Temple and Lehmann bounds for the exponential-cosine screened Coulomb potential in the p wave

In the continuum in three dimensions, H = −½∇² + V(r) in atomic units, with V(r) = −e^(−0.02r) cos(0.02r)/r. Bound the lowest level E with ℓ = 1, using N-term polynomials in r times r² e^(−0.5r) or in r² times r² e^(−0.05r²) as reduced radial functions. Errors are relative to the binding energy.

Bounds are rounded outwards (lower ones down, upper ones up), and Temple's parameter ρ is rounded down. Errors and the gap come from the printed numbers; errors marked "under" are worst cases, rounded up.

Temple's bound, E ≥ ⟨H⟩ − σ²/(ρ − ⟨H⟩) with σ² = ⟨H²⟩ − ⟨H⟩², follows from (H − E)(H − ρ) ≥ 0. It needs a ρ above ⟨H⟩ and no higher than the rest of this sector's spectrum. Interval arithmetic shows V ≥ −1/r. That Coulomb potential, a constant plus ½[−b/r] with b = 2, adds ½[−b²/(2n + 4)²] to that constant for n nodes. It therefore has its second level at ½[−(2/6)²] ≈ −0.05556, so take ρ = −0.056. For reference, node counting gives −0.105074639 < E < −0.105074638. The tables give the N-term Ritz upper bound, that state's variance and Temple bound, and Lehmann's lower bound. Brackets give errors from the middle of the node count's interval.

For u = r² e^(−0.5r), Hu/u = 1/r − 0.125 − cos(0.02r)e^(−0.02r)/r. ⟨1/r⟩ = 1/4 = 0.25 and ⟨cos(0.02r)e^(−0.02r)/r⟩ ≈ 0.2300745789, so ⟨H⟩ ≈ −0.1050745789. The square is 1/r² − 0.25/r + 0.015625 − 2 cos(0.02r)e^(−0.02r)/r² + 0.25 cos(0.02r)e^(−0.02r)/r + cos²(0.02r)e^(−0.04r)/r², so ⟨H²⟩ ≈ 0.083333333 − 0.062500000 + 0.015625000 − 0.156691778 + 0.057518645 + 0.073755472 ≈ 0.01104067 and σ² ≈ 4.418×10⁻⁹, from unrounded values. Temple subtracts (4.418×10⁻⁹)/0.04907 ≈ 9.003×10⁻⁸.
With u normalized and ru added, the matrices of 1, H and H² are S ≈ [[1, 5], [5, 30]], H ≈ [[−0.105075, −0.525517], [−0.525517, −2.65409]] and G ≈ [[0.0110407, 0.0552214], [0.0552214, 0.309725]]. From the unrounded entries, Ritz's equation is λ² + 0.110232432λ + 0.000541955122 ≈ 0. Lehmann's bound, the best Temple bound in the span, is the root below ρ of det(G − ρH − λ(H − ρS)), here λ² − 0.02113294886λ − 0.01326122157 ≈ 0.
N | Ritz | its σ² | its Temple bound | Lehmann
1 | −0.105074578 (0.000058%) | 4.42×10⁻⁹ | −0.105074669 (0.000029%) | −0.105074669 (0.000029%)
2 | −0.105074620 (0.000018%) | 4.33×10⁻⁹ | −0.105074709 (0.000067%) | −0.105074660 (0.000020%)
3 | −0.10507463781 (under 2×10⁻⁶%) | 2.65×10⁻¹⁰ | −0.1050746433 (4.6×10⁻⁶%) | −0.1050746400 (under 2×10⁻⁶%)
At N = 3, the Ritz state's innermost 1% of probability carries 64% of σ², and its outermost 1% carries 8%.

For u = r² e^(−0.05r²), Hu/u = 0.25 − 0.005r² − cos(0.02r)e^(−0.02r)/r. ⟨r²⟩ = 25 and ⟨cos(0.02r)e^(−0.02r)/r⟩ ≈ 0.2179462, so ⟨H⟩ ≈ −0.0929462. The square is 0.0625 − 0.0025r² + 0.000025r⁴ − 0.5 cos(0.02r)e^(−0.02r)/r + 0.01r cos(0.02r)e^(−0.02r) + cos²(0.02r)e^(−0.04r)/r², so ⟨H²⟩ ≈ 0.062500 − 0.062500 + 0.021875 − 0.108973 + 0.042598 + 0.057573 ≈ 0.013073 and σ² ≈ 0.004434. Temple subtracts 0.004434/0.03695 ≈ 0.1200.
Adding r²u gives S ≈ [[1, 25], [25, 875]], H ≈ [[−0.0929462, −2.38485], [−2.38485, −53.4525]] and G ≈ [[0.0130733, 0.290809], [0.290809, 9.12995]]. From the unrounded entries, Ritz's equation is λ² + 0.0621519λ − 0.00287719 ≈ 0. Lehmann's is λ² + 0.0595845λ − 0.0292455 ≈ 0.
N | Ritz | its σ² | its Temple bound | Lehmann
1 | −0.0929 (12%) | 0.00443 | −0.213 (103%) | −0.213 (103%)
2 | −0.093 (11%) | 0.00427 | −0.209 (99%) | −0.204 (94%)
3 | −0.1014 (3.5%) | 0.00288 | −0.165 (57%) | −0.149 (42%)
4 | −0.1015 (3.4%) | 0.00289 | −0.166 (58%) | −0.149 (42%)
6 | −0.1034 (1.6%) | 0.00226 | −0.152 (45%) | −0.135 (28%)
8 | −0.10413 (0.90%) | 0.00186 | −0.143 (36%) | −0.129 (23%)
At N = 8 (1.8 s), the Ritz state's innermost 1% of probability carries 72% of σ², and its outermost 1% carries 2%.

With ρ = −0.056, the tables give at best −0.1050746400 ≤ E ≤ −0.10507463781, a gap of 2.1×10⁻⁶%.